Two fermions and an impurity in a one-dimensional trap

Two identical fermions A of mass 1 and an atom B of mass 6 move on a continuous line, each in a harmonic trap with ħ = ω = 1. Pairs repel by gδ(x − x′), with g(AB) = 10. E is the lowest level of even parity of the internal motion, without the centre of mass's ½.

Bounds are rounded outwards (lower ones down, upper ones up). Gaps come from the printed numbers.

In mass-scaled coordinates this is a plane oscillator, where a pair of reduced mass μ makes a δ line of strength γ = g√μ: 10√(6/7) = 9.2582 for AB. Each ordering fills a wedge of angle φ, with cos²φ = (1/2) × (6/7)/1² = 3/7 (49.107°) for AAB and cos²φ = (6/7) × (6/7)/6² = 1/49 (81.787°) for ABA. Free levels are 3, 5, 5, 7, 7, 7, 9, 9, …, and hard cores on all three pairs give 1 + 180°/49.107° in AAB, so 3 ≤ E ≤ 4.666.

In the free state with (1, 1) quanta along and across AA, √π V = 2 × 9.2582 × 36/49 ≈ 13.604, so first order estimates 3 + 13.604/√π = 10.675, beyond even the hard-core value.

Weinstein weakens each line by letting it act on only n Hermite modes. With G their free resolvent, each negative eigenvalue of 1/γ + G(ε) is a level lifted above ε. Take ε = 3.55 and the mode exp(−x²/2), which leaves 3.05 for the motion across. On one line G = Γ(−1.275)/2Γ(−0.775) = −0.34362. Between lines √π G = Σⱼ C(2j, j) 4⁻ʲ cos²ʲφ/(2j + 1 − ε):
AB and the other AB: −1/2.55 − (1/98)/0.55 + (3/19208)/1.45 + 2.66×10⁻⁶/3.45 + 4.74×10⁻⁸/5.45 + …, so the whole series gives G = −0.23166.
On the normalized difference of the AB modes, 1/γ + G = 0.10801 − 0.34362 + 0.23166 ≈ −0.0040. Of one free level under 3.55, none can stay, so E ≥ 3.55. At 3.6, 0.045 lifts zero of one, too few.

Rayleigh–Ritz with polynomials in each wedge's polar coordinates gives upper bounds. Gaps are relative to the shift from 3, about 1.51.
n | trial functions | lower | upper | gap | time
1 | hard cores | 3.55 | 4.67 | 74% | 40 ms
2 | hard cores | 4.48 | 4.67 | 13% | 50 ms
4 | 36 | 4.51003 | 4.51028 | 0.017% | 50 ms
8 | 78 | 4.5102201 | 4.5102273 | 0.00048% | 60 ms
16 | 170 | 4.51022663 | 4.51022705 | 2.8×10⁻⁵% | 90 ms
So 4.51022663 ≤ E ≤ 4.51022705.

The same methods enclose the other low levels of this symmetry.
level | free | bounds (lower at n = 8) | all cores hard
second | 5 | [5.260988, 5.260991] | 1 + 360°/81.787° ≈ 5.402 in ABA
third | 5 | [6.483039, 6.483084] | 3 + 180°/49.107° ≈ 6.665 in AAB
fourth | 7 | [7.245769, 7.245780] | 3 + 360°/81.787° ≈ 7.402 in ABA
fifth | 7 | [8.144132, 8.144133] | 1 + 360°/49.107° ≈ 8.331 in AAB
sixth | 7 | [8.45863, 8.45883] | 5 + 180°/49.107° ≈ 8.665 in AAB

Scaling all couplings:
g(AB) | lower at n = 16 | upper
1 | 3.5902807 | 3.5902808
5 | 4.3382139 | 4.3382144
20 | 4.5922818 | 4.5922823
100 | 4.6517487 | 4.6517491